Making a bootstrap see the offset charge of a Cooper-pair box with Josephson energy −8 cos φ

An island has H = 4(n − g)² + V in units of e²/2C, with V = −8 cos φ and offset charge g = 0.2. The phase has period 2π, and n = −i d/dφ counts Cooper pairs, with no cut-off. Bound the ground energy E₀.

Bounds, including those on ε and the shift, are rounded outwards (lower ones down, upper ones up). Gaps and percentages come from the printed numbers.

The charging energy is 4n² − 1.6n + 0.16. With u = exp(iφ), n − g has the same commutators as n, so squares alone can't prove more than the ground energy at g = 0. But charges are integers, which makes P = n(n − 1) nonnegative.

The bound that ignores the offset is min ε, where ε is the local energy of any exp F at g = 0. Take
  F = 0.9 cos φ
  ∂F = −0.9 sin φ
  ε = −1.62 − 4.4 cos φ + 1.62 cos 2φ
A sum of squares proves ε ≥ −4.74, so E₀ ≥ −4.74. With more harmonics,
  F = 1.13 cos φ − 0.06 cos 2φ
  ε = −2.5826 − 2.9376 cos φ + 1.5938 cos 2φ − 0.5424 cos 3φ + 0.0288 cos 4φ
Now ε ≥ −4.45, so E₀ ≥ −4.45. On the charge states −1, 0, 1, 2,
  H = [5.76, −4, 0, 0; −4, 0.16, −4, 0; 0, −4, 2.56, −4; 0, 0, −4, 12.96],
and the vector (0.4, 1, 0.69, 0.16) gives E₀ ≤ −4.195.

Level L imposes ⟨O†O⟩ ≥ 0 on products of up to L of V's exponentials, or up to L − 1 and one charge, and ⟨O†PO⟩ ≥ 0 on products of up to L − 1. The duals are checked exactly. The gap is the distance to the best upper bound, relative to the shift E₀(g) − E₀(0) ≈ 0.00732.

L | free moments | lower bound without P | with P | gap | seconds
1 | 5 | −4.7145 | −4.7145 | 60 | 0.01
2 | 11 | −4.3235 | −4.3235 | 6.9 | 0.01
3 | 17 | −4.2903 | −4.2834 | 1.4 | 0.02
4 | 23 | −4.2832 | −4.2752 | 0.27 | 0.03
5 | 29 | −4.28122 | −4.27357 | 0.050 | 0.06
6 | 35 | −4.280679 | −4.273262 | 0.0084 | 0.08
7 | 41 | −4.280553 | −4.2732094 | 0.0012 | 0.1
8 | 47 | −4.2805257 | −4.2732018 | 1.8×10⁻⁴ | 0.2

A trial state with |n| ≤ 30 gives E₀ ≤ −4.2732005. At g = 0, the last bound without P and a similar trial state put E₀(0) in [−4.2805257, −4.2805188], so the shift lies in [0.0073170, 0.0073252].

kept at level 6 (selected cases) | lower bound | part of the full gain
no P | −4.280679 | 0%
only ⟨P⟩ ≥ 0 | −4.280679 | 0%
⟨O†PO⟩ with up to one exponential | −4.280679 | 0%
⟨O†PO⟩ with up to two exponentials | −4.277241 | 46.4%
⟨O†PO⟩ with up to three exponentials | −4.274310 | 85.9%
⟨O†PO⟩ with up to four exponentials | −4.273530 | 96.4%
everything | −4.273262 | 100%

The last optimum without P has ⟨n⟩ = g and ⟨n(n − 1)⟩ = 0.26, so ⟨P⟩ ≥ 0 by itself doesn't exclude it.

As the offset varies:

g | E₀, from level 6 and a trial state
0.1 | [−4.27870, −4.27850]
0.3 | [−4.266619, −4.266607]
0.4 | [−4.2612427, −4.2612407]
0.5 | [−4.25918354, −4.25918290]